Contact forces on a line: energy bounds for AAB, ABB and AABB with masses 4 : 1

Particles on a continuous line, at zero total momentum, have H = Σpᵢ²/2mᵢ − Σgᵢⱼ δ(xᵢ − xⱼ), with ħ = 1, masses m_A = 4 and m_B = 1, and couplings g_AA = 1, g_AB = 3 and g_BB = 2. Like particles are bosons. Bound the bottom E of the spectrum of AAB, ABB and AABB, and test its stability.

Bounds given as decimals are rounded outwards (lower ones down, upper ones up), and decimal values of ε down. Percentages come from the printed numbers.

Pairs. If the kinetic energy is shared out as Σaᵢⱼpᵢⱼ², with pᵢⱼ conjugate to xᵢ − xⱼ, each attractive pair contributes at least −g²/4a. With μ the reduced mass, the naive a = 1/[2μ(N − 1)], for N particles, drops the pairs' overall motion, and Hall and Post's a = (mᵢ + mⱼ)/(2μΣm) does not. Their optimized version also mixes spectators' momenta into each pᵢⱼ (particles are numbered alphabetically). Percentages are gaps to the best upper bound, relative to its size.
For AAB, the attractive pairs AA and AB get a = (1/8, 5/16) and E ≥ −2 + 2 × (−36/5) = −82/5 (49%), or a = (2/9, 25/72) and E ≥ −9/8 + 2 × (−162/25) ≥ −14.09 (28%). With p₁₂ = (p₁ − p₂)/2 and p₁₃ = (p₁ − p₃)/2 + (1/8)p₂, the shares can be a = (0.1301, 0.4260), rounded down, and E ≥ −12.49 (13%).
For ABB, the attractive pairs AB and BB get a = (5/16, 1/2) and E ≥ 2 × (−36/5) − 2 = −82/5 (57%), or a = (25/48, 1/3) and E ≥ 2 × (−108/25) − 3 = −291/25 (11%). With p₁₂ = (p₁ − p₂)/2 + (3/11)p₃ and p₂₃ = (p₂ − p₃)/2, the shares can be a = (0.4979, 0.4053), rounded down, and E ≥ −11.51 (10%).
For AABB, the attractive pairs AA, AB and BB get a = (1/12, 5/24, 1/3) and E ≥ −3 + 4 × (−54/5) − 3 = −246/5 (83%), or a = (1/5, 5/16, 1/5) and E ≥ −5/4 + 4 × (−36/5) − 5 = −701/20 (30%). With p₁₂ = (p₁ − p₂)/2, p₁₃ = (p₁ − p₃)/2 + (1/6)p₂ + (2/9)p₄ and p₃₄ = (p₃ − p₄)/2, the shares can be a = (0.094290, 0.35034, 0.26903), rounded down, and E ≥ −32.06 (19%).

Orderings. Cut space into the orderings of the particles, and split each contact's g into shares y and y′ for the two orderings that meet there. In one ordering, give the particles numbers u that step up by y from left to right. Completing the squares |∂ᵢΨ + 2mᵢuᵢΨ|², with Σmu shifted to 0, absorbs those shares and leaves the energy ε = −2[Σmu² − (Σmu)²/Σm], so E ≥ min ε. One choice is y = g/2. Another is Barta's, 2mᵢuᵢ = −∂ᵢ ln ψ for ψ = exp(−Σκᵢⱼ|xᵢ − xⱼ|) with κ = μg, and then ε is ψ's local energy. Mirror images are counted together.
For AAB, κ = 2 (AA) and 12/5 (AB).
ordering | ε for y = g/2 | 2mu from ψ | its ε
AAB | −58/9 | −22/5, −2/5, 24/5 | −349/25
ABA | −36 | −22/5, 0, 22/5 | −121/25
Halving is limited by ABA, where u = (0, 3/2, 3) and E ≥ −2[153/4 − (27/2)²/9] = −36 (226%). Barta's choice is limited by AAB, and gives E ≥ −349/25 (26%).
For ABB, κ = 12/5 (AB) and 1 (BB).
ordering | ε for y = g/2 | 2mu from ψ | its ε
ABB | −35/3 | −24/5, 7/5, 17/5 | −241/25
BAB | −9 | −17/5, 0, 17/5 | −289/25
Halving is limited by ABB, where u = (0, 3/2, 5/2) and E ≥ −2[17/2 − 4²/6] = −35/3 (12%). Barta's choice is limited by BAB, and gives E ≥ −289/25 (11%).
For AABB, κ = 2 (AA), 12/5 (AB) and 1 (BB).
ordering | ε for y = g/2 | 2mu from ψ | its ε
AABB | −91/5 | −34/5, −14/5, 19/5, 29/5 | −154/5
ABAB | −261/5 | −34/5, −1, 2, 29/5 | −118/5
ABBA | −65 | −34/5, −1, 1, 34/5 | −314/25
BAAB | −53/4 | −29/5, −2, 2, 29/5 | −866/25
Halving is limited by ABBA, where u = (0, 3/2, 5/2, 4) and E ≥ −2[145/2 − 20²/10] = −65 (141%). Barta's choice is limited by BAAB, and gives E ≥ −866/25 (29%).

Best shares. Maximizing min ε, with y + y′ ≥ g at each contact, is a convex problem, whose solution is rounded here. The last column compares its multipliers with the orderings' probabilities in the best one-term trial state, each rounded so that they add up to 1. For AAB:
ordering | y | ε | probability
AAB | 0.5, 2.16 | −11.33 | 0.759 / 0.694
ABA | 0.84, 0.84 | −11.29 | 0.241 / 0.306
So E ≥ −11.33, and with six decimals in y, E ≥ −11.32 (2.5%, 0.05 s).
For ABB:
ordering | y | ε | probability
ABB | 1.383, 1 | −10.46 | 0.563 / 0.581
BAB | 1.617, 1.617 | −10.46 | 0.437 / 0.419
So E ≥ −10.46, and with six decimals in y, E ≥ −10.457 (0.11%, 0.01 s).
For AABB:
ordering | y | ε | probability
AABB | 0.5, 2.06, 1 | −27.27 | 0.335 / 0.311
ABAB | 0.69, 0.94, 2.22 | −27.39 | 0.312 / 0.333
ABBA | 0.78, 1, 0.78 | −27.22 | 0.084 / 0.115
BAAB | 2.31, 0.5, 2.31 | −27.22 | 0.269 / 0.241
So E ≥ −27.39, and with six decimals in y, E ≥ −27.29 (1.3%, 0.02 s).

Upper bounds. The state exp(−Σ c × gap between neighbours) is continuous if each rate c depends only on the two groups that the gap separates, and an ordering then has weight Π1/c, as does its mirror image.
For AAB, ψ has c = 22/5 (A|AB) and 24/5 (B|AA), and the weighted mean of its ε gives E ≤ −913/85. Rates (5, 4.4) give −10.97, and a sum of six such terms gives −11.04 (0.4 s).
For ABB, ψ has c = 24/5 (A|BB) and 17/5 (B|AB), and the weighted mean of its ε gives E ≤ −10.43. Rates (4.9, 3.4) give −10.440, and a sum of six such terms gives −10.445 (0.1 s).
For AABB, ψ has c = 34/5 (A|ABB), 29/5 (B|AAB), 48/5 (AA|BB) and 39/5 (AB|AB), and the weighted mean of its ε gives E ≤ −26.29. Rates (7.8, 5.4, 9.2, 8.6) give −26.79, and a sum of six such terms gives −26.94 (1.6 s).

Result. The same method bounds the fragments, whose energies are the break-up thresholds. For AAB, −11.32 ≤ E ≤ −11.04. The thresholds obey E(AB) ≥ −18/5 and E(AA) ≥ −1, so AAB is stable by at least 7.4. For ABB, −10.457 ≤ E ≤ −10.445. The thresholds obey E(AB) ≥ −18/5 and E(BB) ≥ −1, so ABB is stable by at least 6.8. For AABB, −27.29 ≤ E ≤ −26.94. The thresholds obey E(AAB) ≥ −11.32, E(ABB) ≥ −10.46, E(AB) + E(AB) ≥ −7.20 and E(BB) + E(AA) ≥ −2.00, so AABB is stable by at least 15.